Weighted cluster bounds for the Kondo lattice model on the Lieb lattice at n = 1

Spin-½ electrons move on an infinite two-dimensional lattice with sites A, B and C in each cell. Each site i also has a localized spin ½, labelled i′. Each cell's bonds, with the far end's cell offset in brackets, are A–B, A–C, B–A(1,0), C–A(0,1). Coordination numbers are 4 for A, and 2 for B and C.

  H = −Σ_bonds t T_ij + Σ_sites J_K S_i·S_i′,

with T_ij = Σ_σ (c†_iσ c_jσ + h.c.) and S_i the spin at i. Here t = 1 and J_K = 2. There is n = 1 electron per site, and e is the ground-state energy per site. How well do clusters of 2 to 5 sites, and stars, bound e from below?

Bounds are rounded outwards (lower ones down, upper ones up), and levels are rounded down unless marked “about”. Unless stated otherwise, gaps and percentages come from the printed numbers.

Single bonds. Sharing each site's terms equally among its bonds writes H as a sum of two-site operators h.
  4 per cell (1 = A, 2 = B): h = −T_12 + 0.5 S_1·S_1′ + S_2·S_2′. With N = 0 to 4 electrons the lowest levels are 0, −1.4676, −2.1557, −1.4676 and 0.
The minima add, so e ≥ 4 × (−2.1557)/3 ≥ −2.8743.

Stars. Give each site its own terms and half of each of its bonds. Its neighbours then enter through a single orbital 2, with hopping ½√(Σt²).
  A: Σt² = 4 × 1², so h = −T_12 + 2 S_1·S_1′, with lowest levels 0, −2, −2.3074, −2 and 0 for N = 0 to 4.
  B and C: Σt² = 2 × 1², so h = −√0.5 T_12 + 2 S_1·S_1′, with lowest levels 0, −0.75 − 0.25√17 ≥ −1.7808, −1.8944, −0.75 − 0.25√17 ≥ −1.7808 and 0 for N = 0 to 4.
So e ≥ [−2.3074 + 2 × (−1.8944)]/3 ≥ −2.0321.

Upper bounds come from trial states. Uncorrelated sites, filled at random so as to minimize just the on-site terms, have energy −1.5. A Fermi sea among frozen local spins (hardly any net spin) gives e ≤ −1.4931. Separate strips holding 7/8 of the bonds, in matrix-product states of bond dimension 120, give e ≤ −1.8961. A gap is the distance from a lower bound to −1.8961, relative to the energy −1.5 + 1.8961 = 0.3961 gained over the uncorrelated sites.

Anderson's clusters. Averaging a ground state over the lattice's symmetries keeps its energy and gives equivalent terms equal means. The equivalent sites are B ~ C. So if a cluster operator h has the same total coefficient, for each type of term, as one cell of H, then 3e = ⟨h⟩, which is at least the lowest level λ of h over all sectors of particle number and Sᶻ. Particle–hole symmetry makes a chemical potential unnecessary. A cluster's means refer to the lowest state of h, or to a mixture if there are several. The table gives the lower bound on e when each total is shared equally, and when the shares are optimized. Sites are named by position, so B10 is site B of cell (1,0).
row | sites | shape | bonds | largest sector | equal weights | optimized | gap | seconds
(a) | A00 B00 C00 | path | 2 | 56 | −2.4284 | −2.4284 | 134% | <0.1
(b) | A00 B00 A10 | path | 2 | 56 | −2.2979 | −2.2979 | 101% | <0.1
(c) | B01 C10 A11 B11 | star | 3 | 346 | −2.2265 | −2.2265 | 83% | 0.1
(d) | A00 B00 C00 A01 | path | 3 | 346 | −2.3372 | −2.1932 | 75% | 0.5
(e) | B01 C10 A11 B11 C11 | star | 4 | 2252 | −2.1042 | −2.1042 | 53% | 0.5
With equal weights (d) loses to some smaller cluster. No row reaches the star bound.

Number the sites as listed, from 1. Row (d) has bonds 12 13 34. In its certificate, h is the sum over rows of the coefficient times the average of the operators.
operators | equal share | mean at equal shares (uncertified) | optimized coefficient, rounded
T_ij, total −4:
  T_12 | 1/3 | 1.25 | −0.58
  T_13 | 1/3 | 0.93 | −2.01
  T_34 | 1/3 | 1.30 | −1.41
S_i·S_i′ on A, total 2:
  S_1·S_1′ | 1/2 | −0.33 | 1.74
  S_4·S_4′ | 1/2 | −0.44 | 0.26
S_i·S_i′ on B and C, total 4:
  S_2·S_2′ | 1/2 | −0.47 | 0.01
  S_3·S_3′ | 1/2 | −0.33 | 3.99
With 0, 1, 2, … electrons the lowest levels are about 0.00, −4.42, −6.12, −6.47, −6.579, −6.47, −6.12, −4.42, 0.00. The proved minimum gives e ≥ −6.5795/3 ≥ −2.1932. Equal weights let ⟨T_34⟩ exceed ⟨T_13⟩ by 0.37, and the optimum brings both to about 1.08.

Reweighting (d) gains 0.1440, or 33% of its gap at equal weights. By the unrounded bounds of separate runs, reweighting only S_i·S_i′ gives 34% of that gain and only T_ij gives 7%.

The gap 0.2971 of (d) splits among the terms of H by the difference of their uncertified means:
term | coefficient per site | mean in the bound | in the best trial state | part of the gap
T_ij | −4/3 | 1.0772 | 0.5740 | 0.671
S_i·S_i′ on A | 2/3 | −0.3732 | −0.4813 | −0.072
S_i·S_i′ on B and C | 4/3 | −0.3811 | −0.6075 | −0.302

Result: −2.0321 ≤ e ≤ −1.8961, a gap of 34%. The lower bound comes from the stars, as worked above.